Symmetry sectors of spinless fermions on a square pyramid

The bonds ⟨ij⟩ are 1–2, 1–4, 1–5, 2–3, 2–5, 3–4, 3–5, 4–5. N fermions have H = Σ [V nᵢnⱼ − t(cᵢ†cⱼ + cⱼ†cᵢ)]. Enclose the lowest eigenvalue E₀, and find its symmetry, for
  (a) N = 2; t = 1; V = 4
  (b) N = 2; t = 3; V = −4 on 1–2, 1–4, 2–3, 3–4 and 4 elsewhere
  (c) N = 2; t = −2; V = 1
  (d) N = 2; t = 3 on 1–2, 1–4, 2–3, 3–4 and −1 elsewhere; V = −2 on 1–2, 1–4, 2–3, 3–4 and 6 elsewhere

Bounds are rounded outwards (lower ones down, upper ones up), and the distance from E₀ to the levels of any other sector is rounded down.

(a) Label each site by its occupation, and order the creation operators by site. A symmetry relabels them, and reordering gives a sign. Split the 10 states by their signs under the site swap (1 2)(3 4) and the site swap (1 3)(2 4). In a sector, the amplitudes of a few configurations fix the rest, and each row below gives Hψ at one of them.

Sector (+ +), on 10001: one level, 2.

Sector (+ −), on 10100, 10010, 10001: [[0, −2, −2], [−2, 4, −2], [−1, −1, 4]]. Its characteristic polynomial is x³ − 8x² + 8x + 32 = (x − 4)(x² − 4x − 8). The lowest root is 2 − 2√3 ≈ −1.4641.

Sector (− +), on 11000, 10010, 10001: [[4, 0, −2], [0, 4, −2], [−1, −1, 6]]. Each diagonal entry, less the sizes of the rest of its row, gives the start of a Gershgorin disc: 2, 2, 4. So no level is below 2.

Sector (− −), on 11000, 10100, 10001: [[4, −2, −2], [−2, 0, −2], [−1, −1, 4]]. Its polynomial is that of (+ −).

So E₀ = 2 − 2√3 ≈ −1.4641, in sectors (+ −) and (− −). Every level of the other sectors is at least 3.46 higher. A bound from the fully symmetric sector alone would have been false.

(b) Split the 10 states by their signs under the site swap (1 2)(3 4) and the site swap (1 3)(2 4).

Sector (+ +), on 10001: one level, −2.

Sector (+ −), on 10100, 10010, 10001: [[0, −6, −6], [−6, −4, −6], [−3, −3, 4]]. Its polynomial is x³ − 88x + 288 = (x − 4)(x² + 4x − 72). The lowest root is −2 − 2√19 ≈ −10.7178.

Sector (− +), on 11000, 10010, 10001: [[−4, 0, −6], [0, −4, −6], [−3, −3, 10]]. Gershgorin's discs start at −10, −10, 4. So no level is below −10.

Sector (− −), on 11000, 10100, 10001: [[−4, −6, −6], [−6, 0, −6], [−3, −3, 4]]. Its polynomial is that of (+ −).

So E₀ = −2 − 2√19 ≈ −10.7178, in sectors (+ −) and (− −). Every level of the other sectors is at least 0.71 higher. A bound from the fully symmetric sector alone would have been false.

(c) Split the 10 states by their signs under the site swap (1 2)(3 4) and the site swap (1 3)(2 4).

Sector (+ +), on 10001: one level, 5.

Sector (+ −), on 10100, 10010, 10001: [[0, 4, 4], [4, 1, 4], [2, 2, 1]]. Its polynomial is x³ − 2x² − 31x − 40. At x = −3.6 − u, it is −(u³ + 12.8u² + 22.28u + 0.976), which has no zero for u ≥ 0, and at x = −3.5 it has the other sign, 1.125. So the lowest root lies between −3.6 and −3.5.

Sector (− +), on 11000, 10010, 10001: [[1, 0, 4], [0, 1, 4], [2, 2, −3]]. Its polynomial is x³ + x² − 21x + 19 = (x − 1)(x² + 2x − 19). The lowest root is −1 − 2√5 ≈ −5.4721.

Sector (− −), on 11000, 10100, 10001: [[1, 4, 4], [4, 0, 4], [2, 2, 1]]. Its polynomial is that of (+ −).

So E₀ = −1 − 2√5 ≈ −5.4721, in sector (− +). Every level of the other sectors is at least 1.87 higher. A bound from the fully symmetric sector alone would have been false.

(d) Split the 10 states by their signs under the site swap (1 2)(3 4) and the site swap (1 3)(2 4).

Sector (+ +), on 10001: one level, 0.

Sector (+ −), on 10100, 10010, 10001: [[0, −6, 2], [−6, −2, 2], [1, 1, 6]]. Its polynomial is x³ − 4x² − 52x + 236. At x = −7.38 − u, it is −(u³ + 26.14u² + 170.4332u + 0.0448…), and at x = −7.37 it is about 1.66. So the lowest root lies between −7.38 and −7.37.

Sector (− +), on 11000, 10010, 10001: [[−2, 0, 2], [0, −2, 2], [1, 1, 12]]. Gershgorin's discs start at −4, −4, 10. So no level is below −4.

Sector (− −), on 11000, 10100, 10001: [[−2, −6, 2], [−6, 0, 2], [1, 1, 6]]. Its polynomial is that of (+ −).

So −7.38 ≤ E₀ ≤ −7.37, in sectors (+ −) and (− −). Every level of the other sectors is at least 3.37 higher. A bound from the fully symmetric sector alone would have been false.